The anatomy of a DQG certificate for the cyclobutenyl radical (C₄H₅) with C4–H4 at 2.2 Å, (9e, 9o)

The model geometry is C2v, with these bond lengths in Å: C1–C2, C2–C3 1.39; C1–C4, C3–C4 1.52; C1–H1, C3–H3 1.07; C2–H2 1.08; C4–H4, C4–H5 1.09. Angles: C3–C4–C1 84°, H4–C4–C1 116°, H1–C1–C4 133°. Dihedrals: C3–C4–C1–C2 0°, H4–C4–C1–C2 about 116°, H1–C1–C4–C3 180°, H2–C2–C1–C4 180°. From there C4–H4 is set to 2.2 Å, the pieces moving rigidly. H is the Coulomb Hamiltonian of 9 electrons in the 9 natural orbitals of a ²A″ CASSCF/6-31G solution, with 10 inner orbitals (7 a′, 3 a″) kept full. This finite model is defined by its integrals in double precision, and its lower bounds say nothing about the continuum.

Orbitals (Cs labels; main atomic weights):
1 (a′): σ(C1–H1, C3–H3); H1/H3 1s 41%, C1/C3 2p 35%
2 (a″): σ(C1–H1, C3–H3); H1/H3 1s 46%, C1/C3 2p 40%
3 (a′): π(C1–C2, C2–C3); C1/C3 2p 49%, C2 2p 40%
4 (a′): σ(C4–H4); H4 1s 52%, C4 2p 33%
5 (a″): nonbonding; C1/C3 2p 99%
6 (a′): σ*(C4–H4); H4 1s 46%, C4 2p 35%
7 (a′): π*(C1–C2, C2–C3); C1/C3 2p 48%, C2 2p 41%
8 (a′): σ*(C1–H1, C3–H3); H1/H3 1s 57%, C1/C3 2s 26%
9 (a″): σ*(C1–H1, C3–H3); H1/H3 1s 53%, C1/C3 2p 28%

The determinant Φ with occupations |222210000⟩ and unpaired spins up lies at −154.0201 hartree. E is H's lowest doublet eigenvalue, in millihartree (mEh) from there, and −E will be called the correlation energy. Which spin and symmetry blocks of the D, Q and G conditions carry the lower bound, and which squares hold its slack?

Energy bounds are rounded outwards (lower ones down, upper ones up). The gaps and percentages that follow come from the printed numbers, except the channels' shares in Φ and Ψ, which are rounded to add up to 100%.

⟨H⟩ is linear in the one- and two-electron density matrices (the moments), so its minimum under conditions that every state obeys is a lower bound, here certified in interval arithmetic. The minimizing moments are called the optimum. With annihilators a, occupations n = a†a and their total N, ⟨B†B⟩ ≥ 0 for any linear combination B of monomials aa (D), a†a† (Q) or a†a (G). The moments are averaged over the doublet (Φ's and Ψ's below, too), and obey the sum rules ⟨S²⟩ = 3/4 and ⟨X(N − 9)⟩ = 0 for X = 1 or a†a. So the 9 electrons form 12 singlet and 24 triplet pairs, as do the 9 holes. The singlet operators are P(p,q) = (a_p↑a_q↓ + a_q↑a_p↓)/√2, P(p,p) = a_p↑a_p↓ and C(p,q) = (a†_p↑a_q↑ + a†_p↓a_q↓)/√2, and the triplets are represented by R(p,q) = a_p↑a_q↑ and M(p,q) = a†_p↑a_q↓. Each condition thus splits into a singlet and a triplet channel, which are matrices with a row for each operator.

Full CI (4,396 ²A″ functions) gives a state Ψ with the leading weights |222210000⟩ 0.754, |222012000⟩ 0.131, |221210100⟩ 0.036, |222111000⟩ 0.013, |221111100⟩ 0.012, |220210200⟩ 0.0095 and occupations 1.982, 1.981, 1.905, 1.675, 1.000, 0.325, 0.096, 0.019, 0.018. Ψ proves E ≤ −150.53 and is numerically exact, so a lower bound's gap to that is its own slack. DQG gives E ≥ −168.79 in 1.2 s, a gap of 18.26 mEh, or 12% of the correlation energy.

The multipliers found write H − L = Σ w B†B, with L the bound and w ≥ 0 in mEh, up to the sum rules and the spin average. So in Φ the squares add up to −L = 168.79 mEh. These are the largest, with the leading terms of each normalized B (all such details are uncertified).
block | terms of B that annihilate Φ | its other terms | w | ⟨B†B⟩ in Φ | product
D singlet A′ | 0.85 P(6,6) + 0.23 P(6,7) + 0.22 P(4,7) + … | 0.37 P(4,4) + … | 147 | 0.14 | 20.6
G triplet A′ | 0.89 M(3,7) + 0.17 M(4,7) − 0.16 M(3,6) + … | −0.17 M(5,5) − 0.10 M(7,3) + 0.09 M(6,4) + 0.06 M(6,3) − 0.05 M(7,4) + … | 441 | 0.040 | 17.6
Q singlet A′ | 0.72 P†(4,4) − 0.34 P†(3,6) − 0.34 P†(3,4) + … | 0.34 P†(6,6) + 0.07 P†(6,7) + … | 130 | 0.12 | 15.6
G singlet A′ | 0.69 C(4,6) + 0.46 C(4,7) − 0.35 C(3,6) + … | 0.31 C(6,4) − 0.11 C(6,3) + 0.09 C(5,5) + 0.09 C(7,4) − 0.06 C(2,2) + … | 114 | 0.12 | 13.7
That is 40% of the sum.

In Ψ they add up to the gap, and the bound would be exact if every B annihilated Ψ. These are the largest there.
block | terms of B that annihilate Φ | its other terms | w | ⟨B†B⟩ in Ψ | product
G triplet A′ | 0.89 M(3,7) + 0.17 M(4,7) − 0.16 M(3,6) + … | −0.17 M(5,5) − 0.10 M(7,3) + 0.09 M(6,4) + 0.06 M(6,3) − 0.05 M(7,4) + … | 441 | 0.0048 | 2.12
G triplet A′ | 0.60 M(3,3) + 0.59 M(7,7) + 0.36 M(6,6) + … | none above 0.01 | 59.0 | 0.027 | 1.59
G singlet A″ | 0.46 C(8,9) − 0.46 C(1,2) − 0.45 C(2,1) + … | 0.09 C(5,3) + 0.09 C(7,5) + 0.02 C(5,4) + … | 1389 | 0.00095 | 1.32
G singlet A″ | 0.66 C(1,5) − 0.42 C(2,3) + 0.36 C(5,8) + … | −0.07 C(8,5) − 0.04 C(5,1) + 0.02 C(5,3) + 0.02 C(7,5) + … | 144 | 0.0066 | 0.950
That is 33% of the sum.

Each channel's share of those two sums, over all its squares before rounding, and the bound without it:
channel | rows | in Φ | in Ψ | E ≥ without it | factor on the gap
D singlet | 45 | 17% | 9% | −175.2 | ×1.35
D triplet | 36 | < 1% | 6% | −169.46 | ×1.04
Q singlet | 45 | 20% | 10% | −176.8 | ×1.44
Q triplet | 36 | < 1% | 2% | −168.86 | ×1.00
G singlet | 81 | 34% | 35% | −810 | ×36.1
G triplet | 81 | 29% | 38% | −190.3 | ×2.18

Without the G singlet, the optimum violates G, for example on orbitals 3 [π(C1–C2, C2–C3)], 6 [σ*(C4–H4)] and 7 [π*(C1–C2, C2–C3)]. Take B₁ = a†₆↑a₃↑ and B₂ = a†₆↑a₇↑.
rounded mean of | Ψ | optimum
B₁†B₁ = n₃↑(1−n₆↑) = n₃↑ − n₃↑n₆↑ | 0.804 | 0.107
B₂†B₂ = (1−n₆↑)n₇↑ = n₇↑ − n₆↑n₇↑ | 0.040 | −0.019
B₁†B₂ = (1 − n₆↑)a†₃↑a₇↑ | 0.000 | 0.269
The last column's −0.019 for B₂ is already impossible, and the cross term makes it worse. For B = B₁ − B₂, ⟨B†B⟩ = 0.107 − 0.019 − 2×0.269 = −0.450, against 0.844 in Ψ.

Without the G triplet, the optimum violates G, for example on orbitals 3 [π(C1–C2, C2–C3)], 5 [nonbonding], 6 [σ*(C4–H4)] and 7 [π*(C1–C2, C2–C3)]. Take B₁ = a†₅↑a₅↓, B₂ = a†₃↑a₇↓ and B₃ = a†₆↑a₆↓.
rounded mean of | Ψ | optimum
B₁†B₁ = (1−n₅↑)n₅↓ = n₅↓ − n₅↑n₅↓ | 0.499 | 0.495
B₂†B₂ = (1−n₃↑)n₇↓ = n₇↓ − n₃↑n₇↓ | 0.034 | 0.044
B₃†B₃ = (1−n₆↑)n₆↓ = n₆↓ − n₆↑n₆↓ | 0.016 | 0.016
B₁†B₂ = a†₅↓a₅↑a†₃↑a₇↓ = −a†₃↑a†₅↓a₇↓a₅↑ | 0.095 | 0.125
B₁†B₃ = a†₅↓a₅↑a†₆↑a₆↓ = a†₅↓a†₆↑a₆↓a₅↑ | −0.006 | 0.059
B₂†B₃ = a†₇↓a₃↑a†₆↑a₆↓ = −a†₆↑a†₇↓a₆↓a₃↑ | 0.000 | −0.026
For B = B₁ − 2B₂ − 2B₃, the last column gives ⟨B†B⟩ = 0.495 + 4×0.044 + 4×0.016 − 4×0.125 − 4×0.059 − 8×0.026 = −0.209, against 0.343 in Ψ.

Without the Q singlet, the optimum violates Q, for example on orbitals 3 [π(C1–C2, C2–C3)] and 5 [nonbonding]. Take B₁ = a†₅↑a†₅↓ and B₂ = a†₃↑a†₃↓.
rounded mean of | Ψ | optimum
B₁†B₁ = (1−n₅↑)(1−n₅↓) = 1 − n₅↑ − n₅↓ + n₅↑n₅↓ | 0.001 | 0.042
B₂†B₂ = (1−n₃↑)(1−n₃↓) = 1 − n₃↑ − n₃↓ + n₃↑n₃↓ | 0.016 | 0.040
B₁†B₂ = a₅↓a₅↑a†₃↑a†₃↓ = a†₃↑a†₃↓a₅↓a₅↑ | 0.000 | −0.069
In the last column the cross term's size exceeds the Cauchy–Schwarz limit √(0.042×0.040) = 0.041. For B = B₁ + B₂, ⟨B†B⟩ = 0.042 + 0.040 − 2×0.069 = −0.056, against 0.017 in Ψ.

Without the D singlet, the optimum violates D, for example on orbitals 5 [nonbonding] and 7 [π*(C1–C2, C2–C3)]. Take B₁ = a₇↓a₇↑ and B₂ = a₅↓a₅↑.
rounded mean of | Ψ | optimum
B₁†B₁ = n₇↑n₇↓ | 0.015 | 0.036
B₂†B₂ = n₅↑n₅↓ | 0.001 | 0.002
B₁†B₂ = a†₇↑a†₇↓a₅↓a₅↑ | 0.000 | −0.057
In the last column the cross term's size exceeds the Cauchy–Schwarz limit √(0.036×0.002) = 0.008. For B = B₁ + B₂, ⟨B†B⟩ = 0.036 + 0.002 − 2×0.057 = −0.076, against 0.016 in Ψ.

Without the D triplet, the optimum violates D, for example on orbitals 1, 2 [σ(C1–H1, C3–H3)] and 8, 9 [σ*(C1–H1, C3–H3)]. Take B₁ = a₈↑a₂↑ and B₂ = a₉↑a₁↑.
rounded mean of | Ψ | optimum
B₁†B₁ = n₂↑n₈↑ | 0.0052 | 0.0040
B₂†B₂ = n₁↑n₉↑ | 0.0050 | 0.0017
B₁†B₂ = a†₂↑a†₈↑a₉↑a₁↑ | 0.0044 | 0.0039
In the last column the cross term's size exceeds the Cauchy–Schwarz limit √(0.0040×0.0017) = 0.0026. For B = B₁ − B₂, ⟨B†B⟩ = 0.0040 + 0.0017 − 2×0.0039 = −0.0021, against 0.0014 in Ψ.

Dropping a single symmetry block of G gives these lower bounds, and factors on the gap.
symmetry | rows | singlet | triplet
A′ | 45 | −343.5 (×10.6) | −189.3 (×2.12)
A″ | 36 | −393 (×13.3) | −175.9 (×1.39)